# Decoupling the two spins with squares of Cholesky vectors: 6 electrons in 5 orbitals of carbonyl selenide

Carbonyl selenide (COSe, SMILES O=C=[Se]). It lies along z. Bond lengths in Å: O–C 1.15; C–Se 1.67. We keep 6 electrons in 5 localized RHF/def2-SVP orbitals, and freeze the other 42. Filled in the mean field: 1 = πx(O–C), 2 = πy(O–C), 3 = πy(C–Se). Empty: 4 = πx*(O–C–Se), 5 = πy*(O–C–Se). The exchange integrals (pq|pq) listed below are rounded up, to keep the repulsion positive.

H = Σ h_pq E_pq + ½ Σ (pq|rs) (E_pq E_rs − δ_qr E_ps), where E_pq = a†_p↑ a_q↑ + a†_p↓ a_q↓. It is defined by these rounded integrals, in millihartree, with h_pq = h_qp and (pq|rs) = (qp|rs) = (rs|pq). Any others are zero.
h11 = −2928, h22 = −2928, h33 = −1740, h44 = −2157, h55 = −2133, h14 = −231, h23 = −59, h25 = −234, h35 = 309
(11|11) = 656, (11|22) = 599, (11|33) = 233, (11|44) = 478, (11|55) = 449, (22|22) = 656, (22|33) = 238, (22|44) = 449, (22|55) = 478, (33|33) = 398, (33|44) = 306, (33|55) = 324, (44|44) = 499, (44|55) = 460, (55|55) = 499
(12|12) = 29, (13|13) = 2, (14|14) = 122, (15|15) = 12, (23|23) = 12, (24|24) = 12, (25|25) = 122, (34|34) = 7, (35|35) = 66, (45|45) = 20
(11|14) = 119, (11|23) = −7, (11|25) = 101, (11|35) = −89, (22|14) = 101, (22|23) = −10, (22|25) = 119, (22|35) = −98, (33|14) = −41, (33|23) = 8, (33|25) = −47, (33|35) = 29, (44|14) = −20, (44|23) = 19, (44|25) = −13, (44|35) = −76, (55|14) = −13, (55|23) = 23, (55|25) = −20, (55|35) = −87
(12|13) = −1, (12|15) = 9, (12|24) = 9, (12|34) = −4, (12|45) = 15, (13|15) = −3, (13|24) = −3, (13|34) = −2, (13|45) = 2, (14|23) = −26, (14|25) = 98, (14|35) = 1, (15|24) = 11, (15|34) = 2, (15|45) = −3, (23|25) = −32, (23|35) = −15, (24|34) = 2, (24|45) = −3, (25|35) = 5, (34|45) = −5

Proved bounds are rounded outwards, and the gaps between them come from the printed numbers. Means, estimates and other approximate numbers below are rounded one at a time, so a list of them can miss its exact total in the last digit, and one that shows as zero may just be small. The bounds and gains that are used to compare choices come from unrounded coefficients, so a proof with rounded ones can differ from them. Choices that are combined are tuned again together, so their gains do not simply add.

The aim is to bound the lowest energy E of 6 electrons from below. Every level has a state with three electrons of each spin. One spin then has 10 states, against 100 for both together. So the plan is to pay for the repulsion between opposite spins with squares, and to solve what is left for each spin exactly.

## A trial state

H is small enough to diagonalize numerically, so we use the ground state and its energy to choose a short trial state, allowing up to seven configurations and 26 determinants in all. For an upper bound, mix these configurations, where |0↑22↓⟩ means a†_2↑ a†_3↑ a†_3↓ a†_4↑ a†_4↓ a†_5↓ acting on the vacuum, and so on:
φ1 = |22200⟩
φ2 = |↑↑2↓↓⟩ − |↑↓2↓↑⟩ − |↓↑2↑↓⟩ + |↓↓2↑↑⟩
φ3 = |02220⟩
φ4 = |20202⟩
φ5 = |22002⟩
φ6 = |0↑22↓⟩ − |0↓22↑⟩
φ7 = |↑02↓2⟩ − |↓02↑2⟩
The determinant |22200⟩ has the energy −2·2928 − 2·2928 − 2·1740 + 656 + 656 + 398 + 4·599 + 4·233 + 4·238 − 2·29 − 2·2 − 2·12 = −9288. By the Slater–Condon rules, the lower triangle of ⟨φi|H + 9288|φj⟩ is
φ1: 0
φ2: −370, 5182
φ3: 122, −362, 1101
φ4: 122, −362, 0, 1103
φ5: 66, 0, 0, 12, 899
φ6: 0, 984, −434, 0, 0, 3944
φ7: 0, 992, 0, −430, 0, 362, 3946
Take ψ = 200 φ1 + 13 φ2 − 19 φ3 − 19 φ4 − 14 φ5 − 5 φ6 − 5 φ7. Then ⟨ψ|H + 9288|ψ⟩ = −2142044 and ⟨ψ|ψ⟩ = 41694, so E ≤ −9288 − 2142044/41694 ≤ −9339.3.

## The repulsion between the spins

For one spin, let δn1 be the occupation of orbital 1 less its value in φ1, let T12 = a†_1 a_2 + a†_2 a_1, and so on, and let X_pq be δn_p for p = q and T_pq for p < q. Then
H = −3850 + H↑ + H↓ + C, with C = Σ (pq|rs) X_pq↑ X_rs↓.
Here H↑ has all the terms that act only on up electrons, along with the mean field of the down electrons in φ1, and likewise H↓. Eliminate δn5, since the δn add up to zero, and factorize C by Cholesky's method, each time taking the largest remaining diagonal element among the T that excite φ1. With the vectors rounded, and their weights lowered to keep the rest positive,
C = 121 L1↑ L1↓ + 65 L2↑ L2↓ + 44 L3↑ L3↓ + 11 L4↑ L4↓ + 6 L5↑ L5↓ + 2 L6↑ L6↓ + C′
L1 = T14 + 1.08 δn1 + 0.93 δn2 − 0.23 δn3 − 0.06 δn4 − 0.21 T23 + 0.8 T25 + 0.01 T35
L2 = T35 − 0.05 δn1 − 0.18 δn2 + 1.76 δn3 + 0.17 δn4 − 0.22 T23 + 0.06 T25
L3 = T25 + 0.38 δn1 + 1.12 δn2 − 0.26 δn3 + 0.27 δn4 + 0.03 T14 − 0.24 T23
L4 = T15 + 0.75 T12 − 0.25 T13 + 0.92 T24 + 0.17 T34 − 0.25 T45
L5 = T34 − 0.81 T12 − 0.23 T13 + 0.02 T15 + 0.04 T24 − 0.68 T45
L6 = T24 + 0.6 T12 − 0.15 T13 + 0.33 T15 + 0.01 T34 − 0.11 T45
Exact elimination shows that the matrix of C′ is positive too, so C′ is a sum of more such terms.

## The plain squares

The square (L↑ + L↓)² shows that L↑ L↓ ≥ −½ L↑² − ½ L↓². Using this for every term cancels the repulsion within each spin too, and leaves each spin the one-electron operator
F = −2889.5 − 362.5 δn1 − 357.5 δn2 − 244.5 δn3 − 21 δn4 + 9.5 δn5 + 75.5 T14 − 79 T23 + 67 T25 + 42 T35
Its lowest eigenvalue, rounded down and checked in exact arithmetic, gives Onsager's bound, E ≥ −3850 − 2·2920.4 = −9690.8, which is about 351.5 below the upper bound. In φ1, each T_ia from a filled to an empty orbital has ⟨T_ia²⟩ = 1, so these squares have the mean Σ (ia|ia) = 122 + 12 + 12 + 122 + 7 + 66 = 341.

## Squares that nearly vanish

Let A be the anti-Hermitian partner of L, with a†_i a_a − a†_a a_i in place of each such T_ia, and no other terms. Then L + A annihilates φ1. For any w > 0 and any y,
w |L↑ + y A↑ + L↓/4w|² = ½ L↑ L↓ + w |L↑ + y A↑|² + L↓²/16w,
where |B|² = B†B, and the same square with the spins exchanged pays for the other half. The plain square has w = ¼ and y = 0. With y near 1, a larger w lowers φ1 less, but lowers the state that L excites more. Suppose that L has the weight K, and that the state excited by its first T lies Δ above φ1 in F. If nothing else mattered, the best values would be w = √(Δ² + K²)/4K and y = Δ/√(Δ² + K²), and would raise the bound by K + Δ − √(Δ² + K²).

That estimate takes each vector alone, and ignores all other states and terms. The last column is what each really adds to those above it, with every w and y tuned (computed, not proved).

| vector | K | Δ | estimated w | estimated gain | computed gain |
| --- | --- | --- | --- | --- | --- |
| L1 | 121 | 341.5 | 0.7 | 100.2 | 147.4 |
| L2 | 65 | 254 | 1.0 | 56.8 | 52.8 |
| L3 | 44 | 367 | 2.1 | 41.4 | 34.6 |
| L4 | 11 | 372 | 8.5 | 10.8 | 26.4 |
| L5 | 6 | 223.5 | 9.3 | 5.9 | 3.7 |
| L6 | 2 | 336.5 | 42.1 | 2.0 | 2.4 |

Treat L1, L2, L3, L4 and L5, and keep the plain squares for the rest. Each spin is then left with the matrix F − Σ K (w |L + y A|² + L²/16w − ½ L²). Rounding can spoil the best w and y, so for a proof we tune them three times, with different safety margins, and keep the best rounded set.
Tuning gives (w, y) = (0.39, 0.87) for L1, (w, y) = (0.52, 0.87) for L2, (w, y) = (0.46, 1.06) for L3, (w, y) = (1.18, 1.39) for L4 and (w, y) = (0.96, 0.91) for L5. With one spin's occupations written in a row, the lowest diagonal elements of its matrix are then about
11100: −2775, 11010: −2670, 01110: −2624, 11001: −2719, 10101: −2649, 10011: −2651, 01011: −2635, 00111: −2618
Its lowest eigenvector has a weight of about 0.90 on the mean field, and its lowest eigenvalue is at least −2788.3. So E ≥ −3850 − 2·2788.3 = −9426.6.

The lower bound is at most 87.3 below the upper bound. Evaluating each nonnegative part in ψ shows where that slack lies.

| part | slack |
| --- | --- |
| the squares for L1 | 19.9 |
| the squares for L2 | 11.5 |
| the squares for L3 | 8.9 |
| the squares for L4 | 7.2 |
| the squares for L5 | 0.9 |
| the plain squares for the rest of C | 9.8 |
| each spin's matrix, above its lowest eigenvalue | 29.0 |
| rounding of the total and of the rows above | 0.1 |

## Recentring

Each spin can now move away from the mean field without paying for the repulsion between the two spins' displacements. To make it pay, measure each X from a new centre x. Then
C = Σ (pq|rs) [(X↑ − x)_pq (X↓ − x)_rs + x_pq (X↑ + X↓ − x)_rs].
Treat the first term as before, with the same A, and give each spin its own linear term and half of the constant. The best centres are the means of the X in the lowest state, or mixture of states, that results.

In the present eigenvector, the largest means are about −0.40 for T14, −0.21 for T25 and −0.27 for T35. With every vector treated, and the centres tuned to suit, going back to the plain square would lose about 2.0 for L6 (computed, not proved). So treat the same vectors as before. For that choice, a numerical search leads to the centres −0.03 for δn1, −0.04 for δn2, −0.04 for δn3, 0.03 for δn4, 0.08 for δn5, −0.05 for T14, 0.08 for T23, 0.03 for T25 and −0.01 for T35.
Tuning gives (w, y) = (0.51, 0.76) for L1, (w, y) = (0.51, 0.93) for L2, (w, y) = (0.52, 0.89) for L3, (w, y) = (1.42, 1.2) for L4 and (w, y) = (1.17, 0.98) for L5. With one spin's occupations written in a row, the lowest diagonal elements of its matrix are then about
11100: −2771, 11010: −2662, 01110: −2627, 11001: −2708, 10101: −2641, 10011: −2637, 01011: −2632, 00111: −2633
Its lowest eigenvector has a weight of about 0.97 on the mean field, and its lowest eigenvalue is at least −2772.4. So E ≥ −3850 − 2·2772.4 = −9394.8.

The lower bound is at most 55.5 below the upper bound. Evaluating each nonnegative part in ψ shows where that slack lies.

| part | slack |
| --- | --- |
| the squares for L1 | 14.5 |
| the squares for L2 | 12.0 |
| the squares for L3 | 7.7 |
| the squares for L4 | 4.5 |
| the squares for L5 | 0.7 |
| the plain squares for the rest of C | 9.9 |
| each spin's matrix, above its lowest eigenvalue | 6.1 |
| rounding of the total and of the rows above | 0.1 |

## Result

So −9394.8 ≤ E ≤ −9339.3 is proved for this Hamiltonian. The window is 55.5 millihartree wide, against the 51.3 by which the upper bound lies below the mean-field determinant. Diagonalizing in floating point gives E ≈ −9342.9, which isn't part of the proof.

# The same method for 6 electrons in 5 orbitals of fulminic acid

Fulminic acid (CHNO, SMILES C#[N+][O-]). It lies along z. Bond lengths in Å: C–N 1.15; N–O 1.18. We keep 6 electrons in 5 delocalized RHF/cc-pVDZ orbitals, named by their main parts, and freeze the other 16. Filled in the mean field: 1 = πy(C–N) + py(O), 2 = πx(C–N), 3 = πy(C–N) − py(O). Empty: 4 = πx*(C–N–O), 5 = πy*(C–N–O). The exchange integrals (pq|pq) listed below are rounded up, to keep the repulsion positive.

H = Σ h_pq E_pq + ½ Σ (pq|rs) (E_pq E_rs − δ_qr E_ps), where E_pq = a†_p↑ a_q↑ + a†_p↓ a_q↓. It is defined by these rounded integrals, in millihartree, with h_pq = h_qp and (pq|rs) = (qp|rs) = (rs|pq). Any others are zero.
h11 = −2823, h22 = −2733, h33 = −2374, h44 = −2307, h55 = −2266, h13 = −86, h15 = 268, h24 = 276, h35 = 130
(11|11) = 520, (11|22) = 436, (11|33) = 452, (11|44) = 446, (11|55) = 475, (22|22) = 545, (22|33) = 382, (22|44) = 515, (22|55) = 479, (33|33) = 460, (33|44) = 405, (33|55) = 428, (44|44) = 523, (44|55) = 485, (55|55) = 523
(12|12) = 15, (13|13) = 146, (14|14) = 12, (15|15) = 106, (23|23) = 10, (24|24) = 143, (25|25) = 15, (34|34) = 10, (35|35) = 118, (45|45) = 19
(11|13) = −27, (11|15) = −71, (11|24) = −93, (11|35) = −82, (22|13) = 87, (22|15) = −70, (22|24) = −49, (22|35) = 19, (33|13) = −52, (33|15) = 16, (33|24) = −22, (33|35) = −48, (44|13) = 50, (44|15) = −52, (44|24) = −42, (44|35) = 4, (55|13) = 59, (55|15) = −60, (55|24) = −38, (55|35) = 7
(12|14) = −7, (12|23) = 10, (12|25) = −5, (12|45) = 14, (13|15) = −45, (13|24) = 23, (13|35) = 94, (14|23) = −1, (14|25) = 11, (14|34) = 4, (14|45) = −4, (15|24) = 81, (15|35) = 33, (23|25) = 2, (23|34) = 4, (23|45) = 11, (24|35) = 82, (25|34) = 9, (25|45) = −2, (34|45) = 2

The aim is to bound the lowest energy E of 6 electrons from below. Every level has a state with three electrons of each spin. One spin then has 10 states, against 100 for both together.

## A trial state

H is small enough to diagonalize numerically, so we use the ground state and its energy to choose a short trial state, allowing up to seven configurations and 26 determinants in all. For an upper bound, mix these configurations, where |↑2↓02⟩ means a†_1↑ a†_2↑ a†_2↓ a†_3↓ a†_5↑ a†_5↓ acting on the vacuum, and so on:
φ1 = |22200⟩
φ2 = |2↑↑↓↓⟩ + |2↑↓↑↓⟩ − 2|2↑↓↓↑⟩ − 2|2↓↑↑↓⟩ + |2↓↑↓↑⟩ + |2↓↓↑↑⟩
φ3 = |20220⟩
φ4 = |22002⟩
φ5 = |↑↑2↓↓⟩ − 2|↑↓2↑↓⟩ + |↑↓2↓↑⟩ + |↓↑2↑↓⟩ − 2|↓↑2↓↑⟩ + |↓↓2↑↑⟩
φ6 = |02202⟩
φ7 = |↑2↓02⟩ − |↓2↑02⟩
The determinant |22200⟩ has the energy −2·2823 − 2·2733 − 2·2374 + 520 + 545 + 460 + 4·436 + 4·452 + 4·382 − 2·15 − 2·146 − 2·10 = −9597. By the Slater–Condon rules, the lower triangle of ⟨φi|H + 9597|φj⟩ is
φ1: 0
φ2: −492, 11328
φ3: 143, −426, 968
φ4: 118, −426, 0, 829
φ5: 486, −402, 402, 0, 14166
φ6: 106, 0, 0, 146, 402, 1249
φ7: −66, 402, 0, 272, −426, 222, 2294
Take ψ = 200 φ1 + 6 φ2 − 23 φ3 − 24 φ4 − 5 φ5 − 13 φ6 + 7 φ7. Then ⟨ψ|H + 9597|ψ⟩ = −2830179 and ⟨ψ|ψ⟩ = 42104, so E ≤ −9597 − 2830179/42104 ≤ −9664.2.

## The repulsion between the spins

For one spin, let δn1 be the occupation of orbital 1 less its value in φ1, let T12 = a†_1 a_2 + a†_2 a_1, and so on, and let X_pq be δn_p for p = q and T_pq for p < q. Then
H = −4065 + H↑ + H↓ + C, with C = Σ (pq|rs) X_pq↑ X_rs↓.
Eliminate δn5, since the δn add up to zero, and factorize C by Cholesky's method, each time taking the largest remaining diagonal element among the T that excite φ1. With the vectors rounded, and their weights lowered to keep the rest positive,
C = 141 L1↑ L1↓ + 70 L2↑ L2↓ + 57 L3↑ L3↓ + 14 L4↑ L4↓ + 4 L5↑ L5↓ + 3 L6↑ L6↓ + C′
L1 = T24 − 0.38 δn1 − 0.08 δn2 + 0.11 δn3 − 0.03 δn4 + 0.16 T13 + 0.57 T15 + 0.57 T35
L2 = T35 − 0.81 δn1 + 0.26 δn2 − 0.88 δn3 − 0.01 δn4 + 1.12 T13 − 0.18 T15 + 0.02 T24
L3 = T15 + 0.16 δn1 − 0.01 δn2 + 0.97 δn3 + 0.18 δn4 − 0.76 T13 + 0.02 T24
L4 = T25 − 0.33 T12 + 0.73 T14 + 0.13 T23 + 0.6 T34 − 0.13 T45
L5 = T34 + 0.56 T12 − 0.43 T14 + 0.59 T23 + 0.12 T25 + 0.62 T45
L6 = T14 − 0.7 T12 − 0.35 T23 + 0.26 T25 − 0.11 T34 − 0.42 T45
Exact elimination shows that the matrix of C′ is positive too, so C′ is a sum of more such terms.

## The plain squares

The square (L↑ + L↓)² shows that L↑ L↓ ≥ −½ L↑² − ½ L↓². Using this for every term cancels the repulsion within each spin too, and leaves each spin the one-electron operator
F = −2968 − 406.5 δn1 − 371 δn2 − 158 δn3 + 71.5 δn4 + 107.5 δn5 − 54 T13 + 41 T15 − 4 T24 − 51 T35
Its lowest eigenvalue, rounded down and checked in exact arithmetic, gives Onsager's bound, E ≥ −4065 − 2·2982.4 = −10029.8, which is about 365.6 below the upper bound. In φ1, each T_ia from a filled to an empty orbital has ⟨T_ia²⟩ = 1, so these squares have the mean Σ (ia|ia) = 12 + 106 + 143 + 15 + 10 + 118 = 404.

## Squares that nearly vanish

The last column is what each really adds to those above it, with every w and y tuned (computed, not proved).

| vector | K | Δ | estimated w | estimated gain | computed gain |
| --- | --- | --- | --- | --- | --- |
| L1 | 141 | 442.5 | 0.8 | 119.1 | 145.0 |
| L2 | 70 | 265.5 | 1.0 | 60.9 | 55.6 |
| L3 | 57 | 514 | 2.3 | 53.8 | 61.1 |
| L4 | 14 | 478.5 | 8.5 | 13.8 | 21.8 |
| L5 | 4 | 229.5 | 14.3 | 4.0 | 5.1 |
| L6 | 3 | 478 | 39.8 | 3.0 | 3.5 |

Treat L1, L2, L3, L4, L5 and L6, and keep the plain squares for the rest.
Tuning gives (w, y) = (0.48, 0.74) for L1, (w, y) = (0.34, 1.08) for L2, (w, y) = (0.6, 1.36) for L3, (w, y) = (2.2, 1.07) for L4, (w, y) = (1.86, 1.24) for L5 and (w, y) = (1.52, 1.17) for L6. With one spin's occupations written in a row, the lowest diagonal elements of its matrix are then about
11100: −2833, 11010: −2802, 11001: −2808, 10101: −2620, 01101: −2645, 10011: −2774, 01011: −2774, 00111: −2621
Its lowest eigenvector has a weight of about 0.92 on the mean field, and its lowest eigenvalue is at least −2836.8. So E ≥ −4065 − 2·2836.8 = −9738.6.

The lower bound is at most 74.4 below the upper bound.

| part | slack |
| --- | --- |
| the squares for L1 | 12.6 |
| the squares for L2 | 17.9 |
| the squares for L3 | 18.8 |
| the squares for L4 | 0.4 |
| the squares for L5 | 1.4 |
| the squares for L6 | 0.5 |
| the plain squares for the rest of C | 9.8 |
| each spin's matrix, above its lowest eigenvalue | 13.0 |

## Recentring

Each spin can now move away from the mean field without paying for the repulsion between the two spins' displacements. To make it pay, measure each X from a new centre x.

In the present eigenvector, the largest means are about 0.07 for δn5, −0.13 for T15 and 0.44 for T35. A numerical search leads to the centres −0.03 for δn2, −0.09 for δn3, 0.03 for δn4, 0.09 for δn5, −0.02 for T13, −0.02 for T15, 0.01 for T24 and 0.04 for T35.
Tuning gives (w, y) = (0.53, 0.76) for L1, (w, y) = (0.4, 0.86) for L2, (w, y) = (0.74, 1.01) for L3, (w, y) = (1.89, 1.17) for L4, (w, y) = (1.06, 1.04) for L5 and (w, y) = (1.59, 1.02) for L6. With one spin's occupations written in a row, the lowest diagonal elements of its matrix are then about
11100: −2825, 11010: −2762, 10110: −2635, 11001: −2792, 10101: −2609, 01101: −2619, 10011: −2755, 01011: −2698
Its lowest eigenvector has a weight of about 0.99 on the mean field, and its lowest eigenvalue is at least −2826. So E ≥ −4065 − 2·2826 = −9717.

The lower bound is at most 52.8 below the upper bound.

| part | slack |
| --- | --- |
| the squares for L1 | 9.5 |
| the squares for L2 | 16.0 |
| the squares for L3 | 8.9 |
| the squares for L4 | 1.3 |
| the squares for L5 | 0.6 |
| the squares for L6 | 0.3 |
| the plain squares for the rest of C | 9.9 |
| each spin's matrix, above its lowest eigenvalue | 6.3 |

## Result

So −9717.0 ≤ E ≤ −9664.2 is proved for this Hamiltonian. The window is 52.8 millihartree wide, against the 67.2 by which the upper bound lies below the mean-field determinant. Diagonalizing in floating point gives E ≈ −9668.1, which isn't part of the proof.